An angle-dependent inverse-square term in three dimensions

(a) In polar coordinates in three dimensions, let K = −∇² − 4/r + V(θ)/r² with V = 9 − 16 cos θ + 6 cos³θ (ħ²/2m = 1). Decide whether K is bounded below, and if so enclose its lowest energy E₀.
(b) As in (a), with V = 7 − 16 cos θ + 10 cos³θ.
(c) As in (a), with V = 5 − 16 cos θ + 16 cos³θ.

Bounds are rounded outwards (lower ones down, upper ones up). Gaps and percentages come from the rounded numbers as printed.

(a) Let Λ be the lowest level of the angular operator H = L² + V. The radial problem has Λ/r², so by Hardy's inequality K is bounded below if Λ > −1/4, and not if Λ < −1/4. The ground state of H has no node, so work among functions of θ alone. The angular Laplacian is Δψ = ψ″ + ψ′ cot θ, with weight sin θ. With c = cos θ ∈ [−1, 1], V = 6c³ − 16c + 9.

For real W(θ), integrating ‖ψ′ + Wψ‖² by parts gives H = A†A + U, with A = d/dθ + W and U = V + div W − W², where div W = W′ + W cot θ. As A†A ≥ 0, Λ ≥ inf U, and a number lies under U if the difference can be written with no negative term. With W = (bc + a) sin θ, U = b²c⁴ + (2ab + 6)c³ + (a² − b² + 3b)c² + (−2ab + 2a − 16)c − a² − b + 9, and inf U is largest near a = 3.02 and b = −1.69. For W = (151/50 − 17c/10) sin θ,
  div W = −51c²/10 + 151c/25 + 17/10 and W² = −289c⁴/100 + 2567c³/250 − 3894c²/625 − 2567c/250 + 22801/2500
  U = 289c⁴/100 − 1067c³/250 + 1413c²/1250 + 77c/250 + 3949/2500
  U − 77/50 = (c − 5/6)²[(289/100)(c + 823/8670)² + 6169/520200] + (4781/360000 − 133c/13500) ≥ 0
so Λ ≥ 77/50 = 1.54.

Take ψ = 1 + 3c + 2c², so that ψ′ = (−4c − 3) sin θ. Averaging over the normalized measure, ⟨cⁿ⁺²⟩/⟨cⁿ⟩ = (n + 1)/(n + 3) and odd moments vanish, so ⟨c²⟩ = 1/3, ⟨c⁴⟩ = 1/5 and ⟨c⁶⟩ = 1/7. Then
  norm = ⟨4c⁴ + 12c³ + 13c² + 6c + 1⟩ = 4/5 + 13/3 + 1 = 92/15
  kinetic = ⟨−16c⁴ − 24c³ + 7c² + 24c + 9⟩ = −16/5 + 7/3 + 9 = 122/15
  potential = ⟨24c⁷ + 72c⁶ + 14c⁵ − 120c⁴ − 94c³ + 21c² + 38c + 9⟩ = 72/7 − 24 + 7 + 9 = 16/7
and Λ ≤ (122/15 + 16/7)/(92/15) = 547/322 < 1.699.

So K is bounded below. Its Friedrichs extension has E₀ = −16/(1 + 2√(Λ + 1/4))², which increases with Λ: E₀ ≥ −16/(1 + 2√(179/100))² > −1.185 and E₀ ≤ −16/(1 + 2√(1255/644))² < −1.112.

So −1.185 ≤ E₀ ≤ −1.112, a gap of 6.3% of the binding energy. Numerically (uncertified) E₀ ≈ −1.1600. On the same scale the lower bound misses it by 2.2%, and the upper by 4.1%.

(b) With c = cos θ ∈ [−1, 1], V = 10c³ − 16c + 7.

With W = (bc² + a) sin θ, U = b²c⁶ + (2ab − b²)c⁴ + (4b + 10)c³ + (a² − 2ab)c² + (2a − 2b − 16)c + 7 − a², and inf U is largest near a = 1.96 and b = −1.77. For W = (31/16 − 7c²/4) sin θ,
  div W = 59c/8 − 7c³ and W² = −49c⁶/16 + 315c⁴/32 − 2697c²/256 + 961/256
  U = 49c⁶/16 − 315c⁴/32 + 3c³ + 2697c²/256 − 69c/8 + 831/256
  U − 27/20 = (c − 1/2)²[(49/16)(c² + c/2 − 17/12)² + (1 − c)(39/64 − 35c/96) + 5/2304] + (45/128)(c − 23/30)² ≥ 0
so Λ ≥ 27/20 = 1.35.

Take ψ = 1 + 5c/2 + 3c²/2, so that ψ′ = (−3c − 5/2) sin θ. Averaging over the normalized measure, ⟨cⁿ⁺²⟩/⟨cⁿ⟩ = (n + 1)/(n + 3) and odd moments vanish, so ⟨c²⟩ = 1/3, ⟨c⁴⟩ = 1/5 and ⟨c⁶⟩ = 1/7. Then
  norm = ⟨9c⁴/4 + 15c³/2 + 37c²/4 + 5c + 1⟩ = 9/20 + 37/12 + 1 = 68/15
  kinetic = ⟨−9c⁴ − 15c³ + 11c²/4 + 15c + 25/4⟩ = −9/5 + 11/12 + 25/4 = 161/30
  potential = ⟨45c⁷/2 + 75c⁶ + 113c⁵/2 − 217c⁴/4 − 171c³/2 − 61c²/4 + 19c + 7⟩ = 75/7 − 217/20 − 61/12 + 7 = 187/105
and Λ ≤ (161/30 + 187/105)/(68/15) = 1501/952 < 1.577.

So K is bounded below. Its Friedrichs extension has E₀ = −16/(1 + 2√(Λ + 1/4))², which increases with Λ: E₀ ≥ −16/(1 + 2√(8/5))² > −1.285 and E₀ ≤ −16/(1 + 2√(1739/952))² < −1.166.

So −1.285 ≤ E₀ ≤ −1.166, a gap of 10% of the binding energy. Numerically (uncertified) E₀ ≈ −1.1889. On the same scale the lower bound misses it by 8.1%, and the upper by 1.9%.

(c) With c = cos θ ∈ [−1, 1], V = 16c³ − 16c + 5.

With W = (bc² + a) sin θ, U = b²c⁶ + (2ab − b²)c⁴ + (4b + 16)c³ + (a² − 2ab)c² + (2a − 2b − 16)c + 5 − a², and inf U is largest near a = 1.59 and b = −3.06. For W = (8/5 − 3c²) sin θ,
  div W = 46c/5 − 12c³ and W² = −9c⁶ + 93c⁴/5 − 304c²/25 + 64/25
  U = 9c⁶ − 93c⁴/5 + 4c³ + 304c²/25 − 34c/5 + 61/25
  U − 7/5 = (c − 1/3)²[9(c² + c/3 − 19/20)² + (1/2)(c − 41/30)² + 25/336] + (9/175)(c + 19/27)² ≥ 0
so Λ ≥ 7/5 = 1.4.

Take ψ = 1 + c, so that ψ′ = −sin θ. Averaging over the normalized measure, ⟨cⁿ⁺²⟩/⟨cⁿ⟩ = (n + 1)/(n + 3) and odd moments vanish, so ⟨c²⟩ = 1/3 and ⟨c⁴⟩ = 1/5. Then
  norm = ⟨c² + 2c + 1⟩ = 1/3 + 1 = 4/3
  kinetic = ⟨−c² + 1⟩ = −1/3 + 1 = 2/3
  potential = ⟨16c⁵ + 32c⁴ − 27c² − 6c + 5⟩ = 32/5 − 9 + 5 = 12/5
and Λ ≤ (2/3 + 12/5)/(4/3) = 23/10 = 2.3.

So K is bounded below. Its Friedrichs extension has E₀ = −16/(1 + 2√(Λ + 1/4))², which increases with Λ: E₀ ≥ −16/(1 + 2√(33/20))² > −1.26 and E₀ ≤ −16/(1 + 2√(51/20))² < −0.90.

So −1.26 ≤ E₀ ≤ −0.90, a gap of 34% of the binding energy. Numerically (uncertified) E₀ ≈ −1.072. On the same scale the lower bound misses it by 18%, and the upper by 16%.